Lehmann's bounds on two ¹Σ⁺ levels of CLi⁷⁺ at R = 0.6 bohr

Two electrons move in the continuum around fixed nuclei: C and Li are a distance R apart, where R = 0.6. In atomic units Ĥ = h₁ + h₂ + 1/r₁₂, with h = −∇²/2 − 6/r_C − 3/r_Li. Energies omit the nuclear repulsion, 18/0.6 = 30. The point group is C∞v, of whose rotations about the z axis only multiples of 45° are used to sort the states. In the sector ¹Σ⁺ (totally symmetric), the levels are E₀ ≤ E₁ ≤ …, with each multiplet counted once. Enclose the lowest few together.

Energy bounds are rounded outwards (lower ones and ρ down, upper ones up), and certified gaps are rounded up. The height above E₀ and its percentage come from the printed bounds.

The states of h below −1.98 are counted by the eigenvalues above 1 of its Birman–Schwinger kernel. Expanding that in 1300 Sturmians, with a bound on the rest, shows that eigenvalue number 31 is at most 0.941, so there are only 30: 10×σ + 6×π + 3×δ + φ. Gaussian orbitals |i⟩ approximate those, and 7×σ + 3×π + δ more allow for correlation. Bounds on their residuals prove h ≥ Σ eᵢ|i⟩⟨i| − 1.98(1 − P), where P projects on all 45. These are the main ones used below, with their radius about the centre of charge, their mean inverse distance from each kind of centre (which shows where they sit) and their e:

orbital | √⟨r²⟩ | ⟨1/r_C⟩ | ⟨1/r_Li⟩ | e
1σ | 0.337 | 5.90 | 1.81 | −23.162
2σ | 0.571 | 2.06 | 3.54 | −12.331
3σ | 0.991 | 1.66 | 1.00 | −7.248
4σ | 1.1 | 1.22 | 1.30 | −5.001
5σ | 1.4 | 0.94 | 1.20 | −4.898
6σ | 2.0 | 0.80 | 0.58 | −3.562
7σ | 2.3 | 0.65 | 0.68 | −2.741

Without repulsion a configuration has its bare energy, the sum of its e. A state with an electron outside P is only known to lie above −23.162 − 1.98 = −25.142, a ceiling on every bound from these orbitals. Bazley's projection restores part of the repulsion: by Cauchy–Schwarz, 1/r₁₂ is at least the operator that is (Q r₁₂ Q)⁻¹ on a set Q of configurations and 0 elsewhere, so that replacement lowers every level.

Alone in Q, a configuration is lifted by 1/⟨r₁₂⟩, which is less than its true ⟨1/r₁₂⟩, while the others stay at their bare energies. The lowest few are:

sector | configuration | bare | ⟨r₁₂⟩ | bare + 1/⟨r₁₂⟩ | ⟨1/r₁₂⟩
¹Σ⁺ | (1σ)² | −23.162 − 23.162 = −46.324 | 0.3717 | −43.63 | 3.68
¹Σ⁺ | 1σ 2σ | −23.162 − 12.331 = −35.493 | 0.6406 | −33.93 | 2.12
¹Σ⁺ | 1σ 3σ | −23.162 − 7.248 = −30.410 | 0.8928 | −29.29 | 1.57
¹Σ⁺ | 1σ 4σ | −23.162 − 5.001 = −28.163 | 1.076 | −27.23 | 1.22
¹Σ⁺ | 1σ 5σ | −23.162 − 4.898 = −28.060 | 1.405 | −27.35 | 0.927
¹Σ⁺ | 1σ 6σ | −23.162 − 3.562 = −26.724 | 1.834 | −26.18 | 0.769
¹Σ⁺ | 1σ 7σ | −23.162 − 2.741 = −25.903 | 2.172 | −25.44 | 0.650

That projection supplies a ρ ≤ Eₙ. Take the lowest n Ritz functions ψ of K correlated Gaussians, with upper bounds λ and residuals r = (Ĥ − λ)ψ. If their matrix of (Ĥ − x)(Ĥ − ρ) has k negative eigenvalues, then at least k levels lie between x and ρ, so Eₙ₋ₖ > x. That is Lehmann's bound. Even with half its kinetic energy, h is certified to stay above −43. So with T the electrons' kinetic energy and any s > 0, Ĥ + c ≥ (T + s)/2 for c = 86 + s/2. Dividing the product by Ĥ + c gives a weighted bound, in which (ρ + c)μ takes the place of ‖r‖² when x is near λ, for a certified μ ≥ 2⟨r|(T + s)⁻¹|r⟩. For comparison, "one by one" estimates the gap from applying that to single functions from the top down, each taking as its ρ the better of the result for the level above and Bazley's bound on it.

¹Σ⁺ has 17·18/2 (σ⊗σ) + 9·10/2 (π⊗π) + 4·5/2 (δ⊗δ) + 1·2/2 (φ⊗φ) = 209 configurations. With Q made from the lowest orbitals:

orbitals | size of Q | E₀ ≥ | E₁ ≥ | E₂ ≥
1 | 1 | −43.634 | −35.493 | −30.410
2 | 3 | −43.557 | −33.856 | −30.410
4 | 4 | −43.545 | −33.854 | −30.410
5 | 7 | −43.487 | −33.847 | −29.239
7 | 16 | −43.470 | −33.788 | −29.229
13 | 22 | −43.464 | −33.784 | −29.227
17 | 52 | −43.443 | −33.764 | −29.177
30 | 83 | −43.434 | −33.762 | −29.161
37 | 134 | −43.343 | −33.678 | −29.086
45 | 209 | −43.035 | −33.536 | −28.994

Take n = 2, ρ = −28.994, s = 20 and c = 96. In brackets is each Ritz value's gap to its weighted lower bound, with both rounded outwards:

K | λ₀ | λ₁ | seconds
8 | −42.536 (2.581) | −33.072 (7.945) | 0.4
16 | −42.752 (0.528) | −33.351 (2.507) | 0.8
32 | −42.790 (0.079) | −33.418 (0.504) | 1.8
64 | −42.7964 (0.0086) | −33.432 (0.052) | 4.6
128 | −42.79699 (0.00076) | −33.4338 (0.0038) | 12
256 | −42.797042 (0.000070) | −33.43389 (0.00046) | 42

At K = 256, the certified gaps compare with the estimates from the matrix's diagonal alone:

level | ‖r‖²/(ρ − λ) | unweighted gap | μ(ρ + c)/(ρ − λ) | weighted gap | one by one
E₀ | 6.25/13.803042 ≈ 0.45 | 0.46 | 1.42×10⁻⁵·67.006/13.803042 ≈ 6.9×10⁻⁵ | 0.000070 | 9.5×10⁻⁵
E₁ | 5.81/4.43989 ≈ 1.3 | 1.4 | 3.02×10⁻⁵·67.006/4.43989 ≈ 0.00046 | 0.00046 | 0.00046

level | leading configurations (uncertified) | best enclosure | height above E₀
E₀ | (1σ)² 99% | [−42.797112, −42.797042] | —
E₁ | 1σ 2σ 98% | [−33.43435, −33.43389] | [9.362692, 9.363222] (±0.0028%)